Confining the equilibrium size of ¹A₁ in two electrons on charges 1, 1, 1, 1 and 1/2 (centred tetrahedron)

Two electrons move in the continuum around fixed point charges: X(2), X(3), X(4) and X(5) form a regular tetrahedron, at a distance R from X(1) at its centre. In atomic units Ĥ = h₁ + h₂ + 1/r₁₂ + C/R, with h = −∇²/2 − 1/r_X(1) − 1/r_X(2) − 1/r_X(3) − 1/r_X(4) − (1/2)/r_X(5). Here C/R is the centres' exact repulsion, so C is (1/2)/1 + 3·1/1 + 3·(1/2)/1.633 + 3·1/1.633 ≈ 6.256. The point group is C3v, with X(1) at (0, 0, 0.11)R, X(2) at (0.47, 0.82, −0.22)R and X(5) at (0, 0, 1.11)R and the others placed by symmetry. E(R) is the lowest level in ¹A₁ (totally symmetric). Where is its minimum, with the shape held fixed?

Bounds are rounded outwards (lower ones down, upper ones up), C is rounded down in the bound for small R, and each chord's constant term comes from its rounded slope. Gaps and the percentage come from the printed numbers, and the gaps are rounded up.

At each size, h is replaced by certified lower bounds on its levels, and 1/r₁₂ by the smaller (Q r₁₂ Q)⁻¹ on a set Q of orbital pairs. That is Bazley's lower bound on E, and it also gives a ρ below the next level. A normalized ψ of K correlated Gaussians gives the upper bound λ, with residual r = (Ĥ − λ)ψ. For a shift c that makes Ĥ + c positive, (Ĥ − E)(Ĥ − ρ)/(Ĥ + c) ≥ 0. This weighted form of Temple's inequality puts E within the gap μ(ρ + c)/(ρ − λ) of λ, for a certified μ ≥ ⟨r|(Ĥ + c)⁻¹|r⟩, rounded up far enough to cover the rounding of λ. An uncertified scan with a small basis locates the well and guides the choice of sizes. At R = 3, where ρ = −0.447 and c = 3.415:

K | λ | weighted gap
8 | −0.791 | 0.0149·2.968/0.344 ≤ 0.129
16 | −0.7973 | 0.00396·2.968/0.3503 ≤ 0.0336
32 | −0.79875 | 0.000759·2.968/0.35175 ≤ 0.00641
64 | −0.799029 | 0.000103·2.968/0.352029 ≤ 0.000869
128 | −0.799066 | 1.24×10⁻⁵·2.968/0.352066 ≤ 0.000105

The well's lowest upper bound is U = −0.799066, at R = 3. Other sizes, each with its own c, can do with fewer Gaussians where they lie well above that:

R | Bazley | ρ | K | λ | weighted gap | best lower bound L | seconds
1.6 | −0.6599 | 0.207 | 16 | −0.6257 | 0.00310·3.398/0.8327 ≤ 0.0127 | −0.6384 | 9.5
2.5 | −0.8083 | −0.315 | 64 | −0.790198 | 9.21×10⁻⁵·2.883/0.475198 ≤ 0.000559 | −0.790757 | 22
2.82 | −0.8144 | −0.407 | 128 | −0.7981910 | 1.17×10⁻⁵·2.875/0.3911910 ≤ 0.0000860 | −0.7982770 | 54
2.92 | −0.8141 | −0.430 | 128 | −0.798903 | 1.34×10⁻⁵·2.928/0.368903 ≤ 0.000107 | −0.799010 | 55
3 | −0.8137 | −0.447 | 128 | −0.799066 | 1.24×10⁻⁵·2.968/0.352066 ≤ 0.000105 | −0.799171 | 63
3.1 | −0.8128 | −0.468 | 128 | −0.798866 | 1.21×10⁻⁵·2.815/0.330866 ≤ 0.000103 | −0.798969 | 67
3.22 | −0.8112 | −0.489 | 128 | −0.798172 | 1.27×10⁻⁵·2.869/0.309172 ≤ 0.000118 | −0.798290 | 60
3.55 | −0.8062 | −0.539 | 128 | −0.794831 | 1.36×10⁻⁵·2.999/0.255831 ≤ 0.000160 | −0.794991 | 69
4.2 | −0.7985 | −0.607 | 128 | −0.788287 | 1.36×10⁻⁵·3.004/0.181287 ≤ 0.000226 | −0.788513 | 74
4.5 | −0.7962 | −0.626 | 128 | −0.787212 | 1.27×10⁻⁵·3.084/0.161212 ≤ 0.000243 | −0.787455 | 70
4.9 | −0.7958 | −0.647 | 128 | −0.788571 | 1.17×10⁻⁵·3.177/0.141571 ≤ 0.000263 | −0.788834 | 64
5.1 | −0.7959 | −0.655 | 128 | −0.790451 | 1.09×10⁻⁵·3.219/0.135451 ≤ 0.000260 | −0.790711 | 69
5.6 | −0.8029 | −0.682 | 128 | −0.798029 | 7.46×10⁻⁶·3.301/0.116029 ≤ 0.000213 | −0.798242 | 68
5.75 | −0.8062 | −0.693 | 128 | −0.800902 | 7.08×10⁻⁶·3.32/0.107902 ≤ 0.000218 | −0.801120 | 68
6.8 | −0.8262 | −0.741 | 32 | −0.8237 | 0.000293·3.44/0.0827 ≤ 0.0122 | −0.8262 | 18

Scaling lengths by R turns R²Ĥ into a kinetic energy plus R times a fixed potential, so R²E is concave and lies above its chords. Between sizes a and b, R²(E − U) is therefore at least its own chord less |U|(R − a)(b − R). Give each size with L > U the reach w = R√((L − U)/|U|), rounded down. By Cauchy–Schwarz, E stays above U between two sizes whose reaches add up to more than the step between them:

R | L − U | w | w + next w, against the step
1.6 | 0.160666 | 0.717 | 0.971 > 0.9
2.5 | 0.008309 | 0.254 | 0.3426 > 0.32
2.82 | 0.0007890 | 0.0886 | 0.113 > 0.1
2.92 | 0.000056 | 0.0244 | —
3 | −0.000105 | no reach | —
3.1 | 0.000097 | 0.0341 | 0.1341 > 0.12
3.22 | 0.000776 | 0.1 | 0.353 > 0.33
3.55 | 0.004075 | 0.253 | 0.735 > 0.65
4.2 | 0.010553 | 0.482 | 1.024 > 0.3
4.5 | 0.011611 | 0.542 | 1.096 > 0.4
4.9 | 0.010232 | 0.554 | 1.075 > 0.2
5.1 | 0.008355 | 0.521 | 0.7 > 0.5
5.6 | 0.000824 | 0.179 | —
5.75 | −0.002054 | no reach | —
6.8 | −0.027134 | no reach | —

For small R, uniting the centres and dropping the electrons' repulsion (1s², charge 9/2) gives E ≥ −20.25 + 6.2556/R, which is at least 11.02 up to R = 0.2. Its reach there is 0.769, and 1.486 > 1.4 joins it to R = 1.6. Over R ≤ 5.6, then, E is lowest between R = 2.92 and 3.1 (±3.0%), which proves a local minimum. The chords there, rounded down to R²E ≥ 7.052216 − 4.748252R and 7.374054 − 4.855531R, keep E above −0.79925 and −0.79930, so that minimum is in [−0.79930, −0.799066]. E is at least −0.787455 at R = 4.5 and down to −0.8237 or less at 6.8, so a barrier separates the well from the latter size. Scaling a trial function of kinetic energy T from its own size a gives E(R) ≤ T(a/R)² + (λ − T)(a/R). That is weakest between R = 3.55 and 4.2, where T = 0.7533 and 0.7618, and keeps E below −0.785 all the way. So the barrier is between 0.011611 and 0.01430 high. The minimum is at least 0.20070 above separated centres with one 1s electron on a charge 1 and one 1s electron on another charge 1 (−1/2 − 1/2 = −1). Bazley's bounds alone first exceed U at R = 1.6 and 4.2, going outwards.